Which solvable potential comes closest to a power-law potential?

In the continuum in three dimensions, H = −∇² + V(r) (ħ = 1, mass ½), with V(r) = r^(4/3). With n radial nodes, bound the levels (n = 0, ℓ = 1), (n = 1, ℓ = 0), (n = 1, ℓ = 1) and (n = 2, ℓ = 0) by pointwise comparison with solvable potentials. Errors, in brackets, are relative to the kinetic energy.

Bounds are rounded outwards (lower ones down, upper ones up). Errors and the gap come from the printed numbers.

Let U be V plus the centrifugal term. If U − W ≥ c everywhere, min–max puts each level above c plus W's level, and U − W ≤ c puts it below. Each c is proved in interval arithmetic, for rounded parameters. Only some of the forms tried are listed. On each side the last is the best, leaving aside any that barely improves on a simpler one. Errors are measured from the middle of the node count's interval.

For n = 0, ℓ = 1, U = r^(4/3) + 2/r², and a validated node count gives 3.9715 < E < 3.9716, with a kinetic energy near 1.59.
- The Coulomb form, W = s(s − 1)/r² − b/r, has the level −b²/(2n + 2s)². With s = 2 and b = 4.7: W = 2/r² − 4.7/r and U − W ≥ 4.793, tightest at r ≈ 1.7. Adding −(4.7/4)² ≈ −1.381 gives E ≥ 3.41 (35%).
- The Pöschl–Teller form, W = α²s(s − 1)/sinh²(αr) − α²b(b + 1) sech²(αr), has the level −α²(b − s − 2n)² if b > s + 2n. With α = 0.23, s = 1.93 and b = 13.4: W = 0.09495021/sinh²(0.23r) − 10.207584 sech²(0.23r) and U − W ≥ 10.9133, tightest at r ≈ 2.5. Adding −(0.23·11.47)² ≈ −6.9596 gives E ≥ 3.953 (1.2%).
- From below, the search found no gain from moving s away from 2 in the Coulomb form.
- The oscillator form, W = s(s − 1)/r² + b²r², has the level b(4n + 2s + 1). With s = 2 and b = 0.655: W = 2/r² + 0.429025r² and U − W ≤ 0.805, tightest at r ≈ 1.9. Adding 0.655·5 ≈ 3.275 gives E ≤ 4.08 (6.8%).
- The trigonometric Rosen–Morse form, W = s(s − 1)α²/sin²(αr) − bα cot(αr), has the level −b²/(2n + 2s)² + α²(n + s)² inside a wall at π/α. With α = 0.6, s = 2.59 and b = 4.62: W = 1.482516/sin²(0.6r) − 2.772 cot(0.6r) and U − W ≤ 2.4198, tightest at r ≈ 1.1 and 2.5. Adding 1.554² − (4.62/5.18)² ≈ 1.6194 gives E ≤ 4.040 (4.3%).
- From above, the search found no gain from moving s away from 2 in the oscillator form.
The gap is 5.5%. This is how far the two best curves lie from U:
r | 0.75 | 1.2 | 1.8 | 2.5 | 3.3
probability inside r | 2% | 14% | 48% | 84% | 98%
Pöschl–Teller, below | 0.074 | 0.003 | 0.010 | 0.00003 | 0.067
trigonometric Rosen–Morse, above | 0.280 | 0.005 | 0.037 | 0.0002 | 0.287

For n = 1, ℓ = 0, U = r^(4/3), and a validated node count gives 5.0942 < E < 5.0943, with a kinetic energy near 2.04.
- Pöschl–Teller, with α = 0.24, s = 0.96 and b = 12.9: W = −0.00221184/sinh²(0.24r) − 10.328256 sech²(0.24r) and U − W ≥ 10.7268, tightest at r ≈ 0.55 and 2.9. Adding −(0.24·9.94)² ≈ −5.6911 gives E ≥ 5.035 (2.9%).
- Trigonometric Rosen–Morse, with α = 0.64, s = 1.65 and b = 3.54: W = 0.439296/sin²(0.64r) − 2.2656 cot(0.64r) and U − W ≤ 3.006, tightest at r ≈ 0.66 and 3.0. Adding 1.696² − (3.54/5.3)² ≈ 2.430 gives E ≤ 5.44 (17%).
- Oscillator, with s = 1 and b = 0.608: W = 0.369664r² and U − W ≤ 1.085, tightest at r ≈ 2.4. Adding 0.608·7 ≈ 4.256 gives E ≤ 5.35 (13%).

For n = 1, ℓ = 1, U = r^(4/3) + 2/r², and a validated node count gives 6.2738 < E < 6.2739, with a kinetic energy near 2.51.
- Coulomb, with s = 2 and b = 8.26: W = 2/r² − 8.26/r and U − W ≥ 6.615, tightest at r ≈ 2.2. Adding −(8.26/6)² ≈ −1.8952 gives E ≥ 4.71 (62%).
- Pöschl–Teller, with α = 0.19, s = 1.94 and b = 19: W = 0.06583196/sinh²(0.19r) − 13.718 sech²(0.19r) and U − W ≥ 14.4248, tightest at r ≈ 3.5. Adding −(0.19·15.06)² ≈ −8.1876 gives E ≥ 6.237 (1.5%).
- Oscillator, with s = 2 and b = 0.581: W = 2/r² + 0.337561r² and U − W ≤ 1.301, tightest at r ≈ 2.8. Adding 0.581·9 ≈ 5.229 gives E ≤ 6.53 (10%).
- Trigonometric Rosen–Morse, with α = 0.5, s = 2.81 and b = 6.65: W = 1.271525/sin²(0.5r) − 3.325 cot(0.5r) and U − W ≤ 3.563, tightest at r ≈ 1.1 and 3.5. Adding 1.905² − (6.65/7.62)² ≈ 2.8674 gives E ≤ 6.44 (6.6%).

For n = 2, ℓ = 0, U = r^(4/3), and a validated node count gives 7.3104 < E < 7.3105, with a kinetic energy near 2.92.
- Pöschl–Teller, with α = 0.19, s = 0.96 and b = 19.5: W = −0.00138624/sinh²(0.19r) − 14.430975 sech²(0.19r) and U − W ≥ 14.8485, tightest at r ≈ 0.52 and 3.9. Adding −(0.19·14.54)² ≈ −7.6320 gives E ≥ 7.216 (3.2%).
- Trigonometric Rosen–Morse, with α = 0.52, s = 1.9 and b = 5.3: W = 0.462384/sin²(0.52r) − 2.756 cot(0.52r) and U − W ≤ 4.209, tightest at r ≈ 0.68 and 3.9. Adding 2.028² − (5.3/7.8)² ≈ 3.6511 gives E ≤ 7.87 (19%).
- Oscillator, with s = 1 and b = 0.556: W = 0.309136r² and U − W ≤ 1.551, tightest at r ≈ 3.2. Adding 0.556·11 ≈ 6.116 gives E ≤ 7.67 (12%).

By these comparisons, the step from (n = 0, ℓ = 1) up to (n = 1, ℓ = 0) is between 0.99 and 1.40, which proves their order.